An electron in a plane with charges 1 and −2 at a separation of 1.5: a short moment bootstrap, with its complete proof

An electron moves in the xz plane around two fixed point charges on the z axis: A, of charge 1, at z = −0.75, and B, of charge −2, at z = 0.75. Its distances are a from A and b from B. E is the ground-state energy. In atomic units, without the constant Coulomb energy between A and B,
  H = −∇²/2 + V, with V = 2/b − 1/a.
A large variational calculation gives E ≈ −0.67576 (computed), and the continuum starts at 0. The task is to bound E from below without a basis set, by a proof that can be checked by hand.

Use the elliptic coordinates λ = 2(a + b)/3 and μ = 2(a − b)/3, and let p = λ² − μ², so that λ ≥ 1, −1 ≤ μ ≤ 1 and V = 4λ/(3p) + 4μ/p. The lowest state is unique and has no nodes, so it is a function of λ and μ. With Δ = ∇²,
  |∇λ|² = 16(λ² − 1)/(9p), |∇μ|² = 16(1 − μ²)/(9p), ∇λ·∇μ = 0, Δλ = 16λ/(9p), Δμ = −16μ/(9p).

Let ψ be the lowest state, ⟨X⟩ the mean of X with weight |ψ|², and g = ∇ ln ψ. For any function f, ⟨f(H − E)⟩ = 0, which after integrating by parts reads
  ⟨f|g|²/2 + f(V − E) − Δf/4⟩ = 0.
For any vector field Y, integrating by parts gives
  ⟨Y·g + div Y/2⟩ = 0,
where div(h∇v) = ∇h·∇v + hΔv. Here Y and ∇f must stay bounded near the charges, have no jumps, and grow at most like a power, so that no boundary term is left. The bootstrap keeps a few of these identities, forgets that they come from a wave function, and allows any probability distribution of the configuration and of g that satisfies them. The bound is the lowest energy of any allowed distribution. An identity that this distribution already satisfies can't improve it alone. One that it violates may not either, if other distributions tie with it. To prove a bound, add the identities with multipliers, so that f and Y become sums. Completing the square in g gives
  ⟨f(V − E) − Δf/4 + div Y/2 − |Y|²/(2f)⟩ ≤ 0, provided that f ≥ 0.
So if the function in these brackets is nowhere negative with E₀ in place of E, then (E − E₀)⟨f⟩ ≥ 0, and E ≥ E₀. “Proved” means that this was verified rigorously for all configurations by Bernstein subdivision. Proved bounds are rounded outwards. Limits are for ε → 0⁺, and a vanishing probability can still add to a mean that is large there. The distributions are rounded, so they meet even the kept identities only to within about 3% of their terms.

Each round scans a list of 18 simple identities for single additions, taking each f with its matching Y. It also looks for groups, by adding all the identities up to some degree and, if they gain, dropping the least useful in turn. It sets aside additions that gain too little, are numerically doubtful, or would bring more than 6 new identities or 10 in all. Of the rest it keeps the one with the largest estimate of ln(old gap/new gap)/(n + 1), even if another has a better bound. Here n is the number of identities added, and the gap is to the computed E. Any other additions shown are picked afterwards, and only if their bounds are worse and don't nearly tie. The tests on the distributions also come afterwards, and play no part in the choice.

Start with (1) and (2):
  (1) f = 1: ⟨|g|²⟩/2 + 4⟨λ/p⟩/3 + 4⟨μ/p⟩ − E = 0.
  (2) Y = ∇λ: ⟨∇λ·g⟩ + 8⟨λ/p⟩/9 = 0.
With f = 1 and Y = 3∇λ, E ≥ −8 is proved.
The allowed distribution with the lowest energy is about this one (computed), which no wave function has:
  probability 1 at λ = 1/ε + 1, μ = 0 (far away, in the midplane), with g = −3∇λ
  probability 12ε at λ = 1, μ = ε − 1 (at A), with g = −3∇λ

Round 1. Some of the candidate identities, tested on this distribution with E = −8:
  (3) Y = ∇μ: ⟨∇μ·g⟩ − 8⟨μ/p⟩/9 = 0.
    Here the left side is 0 + 5.33 ≈ 5.33.
  (4) f = λ: ⟨λ|g|²⟩/2 − 4⟨λ/p⟩/9 + 4⟨λ²/p⟩/3 + 4⟨λμ/p⟩ − E⟨λ⟩ = 0.
    Here the left side tends to +∞.
  (5) Y = λ∇λ: ⟨λ∇λ·g⟩ + 16⟨λ²/p⟩/9 − 8⟨1/p⟩/9 = 0.
    Here the left side tends to −∞.
  (6) f = λμ: ⟨λμ|g|²⟩/2 + 4⟨λ²μ/p⟩/3 + 4⟨λμ²/p⟩ − E⟨λμ⟩ = 0.
    Here the left side is 0 − 8.0 + 24.0 + 0 ≈ 16.0.
  (7) Y = λμ∇λ: ⟨λμ∇λ·g⟩ + 16⟨λ²μ/p⟩/9 − 8⟨μ/p⟩/9 = 0.
    Here the left side is 0 − 10.7 + 5.3 ≈ −5.4.
Adding identities to those kept so far would give (computed):
  (3) and (4): E ≥ −0.8
  (4) and (5): E ≥ −6.2
  (6) and (7): no gain (meaning under about 1% of what is left to gain)
Keep (3) and (4). Leaving one of them out would give, for example (computed):
  (3) alone: E ≥ −1.4
  (4) alone: E ≥ −6.2
With none left out, the optimum is near f = 1 + 0.14λ and Y = 1.69∇λ + 1.86∇μ.
The search goes on, and adds identities in two more rounds. A short proof is then sought for each round in turn, from the last back, and this is the latest round that gives one. The best bound proved along the way, by Bernstein subdivision, is E ≥ −0.6931, with f = 1 + 0.168λ − 0.314μ − 0.244μ² and Y = (1.7483 − 0.33μ − 0.3μ²)∇λ + (2.077 + 0.23λ − 0.2μ²)∇μ.

No short proof is found for E₀ = −0.84, so settle for E₀ = −0.9. Try larger and larger scales for the multipliers, rounding them to whole numbers one at a time and optimizing the rest again. The shortest proof found has f = 5 + λ and Y = 9∇λ + 10∇μ. Then
  Δf = 16λ/(9p)
  div Y = 16(9λ − 10μ)/(9p)
  |Y|² = 144(λ² − 1)/p + 1600(1 − μ²)/(9p)
  U = f(V − E₀) − Δf/4 + div Y/2 = (40(32λ + 25μ + 3λ² + 9λμ) + 81p(5 + λ))/(90p)
No term of f is negative, so it remains to show that 2fU ≥ |Y|². Multiply by D = 45(λ² − μ²), which is positive:
  2DU = 1280λ + 1000μ + 525λ² + 360λμ − 405μ² + 81λ³ − 81λμ²
  D|Y|² = 1520 + 6480λ² − 8000μ²
  N = D(2fU − |Y|²) = −1520 + 6400λ + 5000μ − 2575λ² + 2800λμ + 5975μ² + 930λ³ + 360λ²μ − 810λμ² + 81λ⁴ − 81λ²μ²
N/(Df²) is lowest near λ = 1, μ = −0.79, so try simple squares, including some that are small there, along with factors that can't be negative in any configuration, and choose among them by linear programming:
  N = 198(4 + 5μ)² + 20(3μ + 2λ²)² + 46(1 − μ²) + 930(λ − 1)³ + 40(1 + μ)(73 + 3λ)(λ − 1) + 81(1 − μ²)(11 + λ)(λ − 1) + 7 + 14λ² + λ⁴
In the final forms, every term is a product of squares and of factors that are nonnegative in the allowed ranges, so N ≥ 0 everywhere, and E ≥ −0.9.